Three bosons in a tilted box with two barriers, in one dimension

Three bosons (ħ = m = 1) move in the continuum between hard walls at x = ±4, in the potential v(x) = 4χ[−1.75, −1.25] + 0.1x + 4χ[1, 2], where χ is 1 on its interval and 0 elsewhere. They have the Gaussian repulsion w(r) = 0.5 exp(−r²). E is the lowest level, and E′ the second level.

Bounds, including those on one-particle levels and Onsager's cost, are rounded outwards (lower ones down, upper ones up). Tabulated gaps and the percentage recovered come from the printed numbers.

The lowest one-particle levels are:
orbital | free wavenumber | energy to first order in v | certified at least
1 | (1/8)π | 0.077 + 1.032 | 0.396
2 | (1/4)π | 0.308 + 1.241 | 0.583
3 | (3/8)π | 0.694 + 0.170 | 1.157
4 | (1/2)π | 1.234 + 0.750 | 2.008
Dropping w gives E ≥ 3 × 0.396 = 1.188.

Onsager: w is positive definite, so the three particles with countercharges 0.8, 0.8 and 1.1 at −3, −2 and 0 have energy ≥ 0, self-terms included. In place of their repulsion, v gains 0.8w(|x + 3|) + 0.8w(|x + 2|) + 1.1w(|x|), at a cost of ½(3 + 0.8² + 0.8² + 1.1²)w(0) + 0.64w(1) + 0.88w(2) + 0.88w(3) ≤ 1.499. The new levels give E ≥ 3 × 0.908 − 1.499 = 1.225, recovering 8% of w's effect (about 0.464).

A preliminary trial state gives E ≤ 1.66. Bazley's inequality w ≥ P[P(w + c)⁻¹P]⁻¹P − c holds for any projection P and shift c > 0. If P keeps the orbital products with energy under the cutoff 1.66 + 3c, all others stay at or above 1.66, and a finite matrix gives the bound. Projected singly, the pairs in the orbitals (1,1,1), even or odd under exchange, would trade means for harmonic means:
pair | number | ⟨w⟩ | 1/⟨1/(w + 0.3)⟩ − 0.3
(1,1) even | 3 | 0.225 | 0.153
First order is about 1.188 + 3 × 0.225 ≈ 1.863. The cutoff 2.56 keeps seven states and gives 1.611. The best trial state's main configurations in the first eight orbitals have these uncertified weights.
orbitals | energy | in that matrix's lowest state | in the best trial state
(1,1,1) | 3 × 0.396 = 1.188 | 0.7094 | 0.6993
(1,1,2) | 2 × 0.396 + 0.583 = 1.375 | 0.2339 | 0.2372
(1,2,2) | 0.396 + 2 × 0.583 = 1.562 | 0.0512 | 0.0544
(2,2,2) | 3 × 0.583 = 1.749 | 0.0051 | 0.0053
(1,1,4) | 2 × 0.396 + 2.008 = 2.800 | left out | 0.0014
(1,4,4) | 0.396 + 2 × 2.008 = 4.412 | left out | 0.0007
(1,1,3) | 2 × 0.396 + 1.157 = 1.949 | 0.0003 | 0.0005
all others | – | 0.0001 | 0.0012

Rayleigh–Ritz gives upper bounds, and gaps are relative to w's effect, 0.464.
c | cutoff | states | lower | upper | gap | time
0.3 | 2.56 | 7 | 1.611 | 1.661 | 11% | 20 ms
0.7 | 3.76 | 17 | 1.634 | 1.657 | 5.0% | 20 ms
1.5 | 6.16 | 42 | 1.6493 | 1.6522 | 0.63% | 20 ms
3 | 10.66 | 108 | 1.65114 | 1.65176 | 0.13% | 30 ms
7 | 22.66 | 397 | 1.65132 | 1.65169 | 0.080% | 70 ms
15 | 46.66 | 1249 | 1.65132 | 1.65169 | 0.080% | 0.72 s
At the fixed cutoff 22.66, c = 0.35 gives 1.65129, c = 3.5 gives 1.65132, c = 7 gives 1.65132 and c = 7.7 gives only the omitted states' 22.66 − 3 × 7.7 = −0.44. Altogether 1.65132 ≤ E ≤ 1.65169. Even without w, the enclosures of the orbital energies would leave a gap of 0.00035.

The same method encloses the other states.
state | bound without w | main orbitals and weight | lower | upper | minus E
second level | 1.375 | (2,2,2), 31% | 1.96683 | 1.96708 | [0.31514, 0.31576]
third level | 1.562 | (1,1,3), 75% | 2.09661 | 2.09693 | [0.44492, 0.44561]

Other repulsions give:
w | E | E′ − E
0.05 exp(−r²) | [1.25241, 1.25278] | [0.19984, 0.20051]
0.125 exp(−r²) | [1.33366, 1.33404] | [0.23374, 0.23442]
0.25 exp(−r²) | [1.44909, 1.44946] | [0.28434, 0.28501]
0.75 exp(−r²) | [1.83853, 1.83889] | [0.27195, 0.27262]